Stretching zero-point energy of germane

Consider the 4 bonds of germane (SMILES [GeH4]), leaving out all other motion: 1, 2, 3 and 4 are Ge–H (1.540 Å, a = 1.44 Å⁻¹). With Δrᵢ a bond's extension and aᵢ its Morse parameter, let xᵢ = aᵢΔrᵢ ∈ ℝ, pᵢ = −i∂/∂xᵢ and yᵢ = 1 − exp(−xᵢ). Wilson's kinetic matrix and B3LYP/def2-SVP force constants, rounded and without couplings under 0.4%, give symmetric matrices g and f. In cm⁻¹, H = p·gp + y·fy, with

p·gp = 35.2(p₁² + p₂² + p₃² + p₄²) − 0.32(p₁p₂ + p₁p₃ + p₁p₄ + p₂p₃ + p₂p₄ + p₃p₄),
y·fy = 32800(y₁² + y₂² + y₃² + y₄²).

Bound its lowest eigenvalue E. All claims are about this model, not about experiment.

Bounds, including any figure marked "at least" or "at most", are rounded outwards (lower ones down, upper ones up); within lower bounds, ε and d·η/2 are rounded up, and the bonds' energies down, while the full N is shrunk slightly. The percentages below come from the printed numbers.

Uncoupled, each bond would be a Morse oscillator with energy √(gᵢᵢfᵢᵢ) − gᵢᵢ/4, in all 4·1065.70454 = 4262.81816. Since |2gᵢⱼpᵢpⱼ| ≤ ε(gᵢᵢpᵢ² + gⱼⱼpⱼ²) for ε = |gᵢⱼ|/√(gᵢᵢgⱼⱼ), and likewise for f, paying for the cross terms leaves the shares (0.985, 0.985, 0.985, 0.985) of the gᵢᵢ and (1, 1, 1, 1) of the fᵢᵢ. So E ≥ 4·1057.74 = 4230.96, and with one quantum in bond 1 the next level is at least 6294.45.

Completing a square with any vector field F(x) gives p·gp ≥ div F − F·g⁻¹F. Take F = N(y − η) for a matrix N with diagonal d, so that div F = Σdᵢ(1 − yᵢ), and put η = f⁻¹d/2. What remains is a quadratic form, and

E ≥ tr N − d·η/2 whenever f − Nᵀg⁻¹N ⪰ 0.

For N = diag(1067.1, 1067.1, 1067.1, 1067.1) that matrix has the pivots 448, 399, 302, 12.9, and E ≥ 4268.4 − 34.72. The choice N = √(gf) makes the matrix vanish. Its trace is half the sum of the harmonic frequencies 2134.3, 2153.9, 2153.9, 2153.9, which before their rounding is at least 4297.98469. It has d = (1074.50, 1074.50, 1074.50, 1074.50) and η = (0.0164, 0.0164, 0.0164, 0.0164), whose unrounded values give d·η/2 ≤ 35.19946. A rounded version that passes the test exactly is N = [1074.49, −2.45, −2.45, −2.45; −2.45, 1074.49, −2.45, −2.45; −2.45, −2.45, 1074.49, −2.45; −2.45, −2.45, −2.45, 1074.49], which gives 4262.760.

From above, take the product of exp(−bᵢ(1 − mᵢ)xᵢ + bᵢyᵢ), with b = (30.53, 30.53, 30.53, 30.53) and means ⟨y⟩ = m = (0.0164, 0.0164, 0.0164, 0.0164). Its energy is 2114.0633 (kinetic) + 2113.4674 (variances) + 35.2876 (m·fm). Ritz's method multiplies it by polynomials in y. Each distance below is to the best opposite bound, 4262.785424 or 4262.785425, relative to the anharmonic correction 35.19946.

method | bound | distance | time
N diagonal | ≥ 4233.68 | 83% | 20 ms
N full (16 entries) | ≥ 4262.78523 | 0.00055% | 6 ms
degree 0 (1 function) | ≤ 4262.819 | 0.095% | 20 ms
degree 2 (15 functions) | ≤ 4262.78579 | 0.0010% | 20 ms
degree 4 (70 functions) | ≤ 4262.785425 | 2.8×10⁻⁶% | 30 ms
degree 6 (210 functions) | ≤ 4262.785425 | 2.8×10⁻⁶% | 50 ms

Temple's inequality, with the variance 8.593×10⁻⁶ at degree 6 and the next level's bound 6294.45, gives E ≥ 4262.785424. That beats the full N. So 4262.785424 ≤ E ≤ 4262.785425 for germane, and the uncoupled value is too high by at least 0.032.

Relative to the diagonal, bonds 1 and 2 are coupled by −0.005 in g and 0 in f, and their y's have correlation −0.002 in the Ritz state. Ignoring it in every pair costs at most 30 from below (N diagonal) and at most 0.034 from above (a product).

For other masses, recalculate the full N, and the Ritz value at degree 6 with b and m adapted to the new g. A deuteron on bond 1 makes g₁₁ = 17.87 and 3958.1977 ≤ E ≤ 3958.1980.

Gaps and ratios use the printed bounds unless stated. Intermediate decimals and uncertified values are each rounded from full precision. The final lower bound is from Temple's inequality. The rounded N that is printed proves less.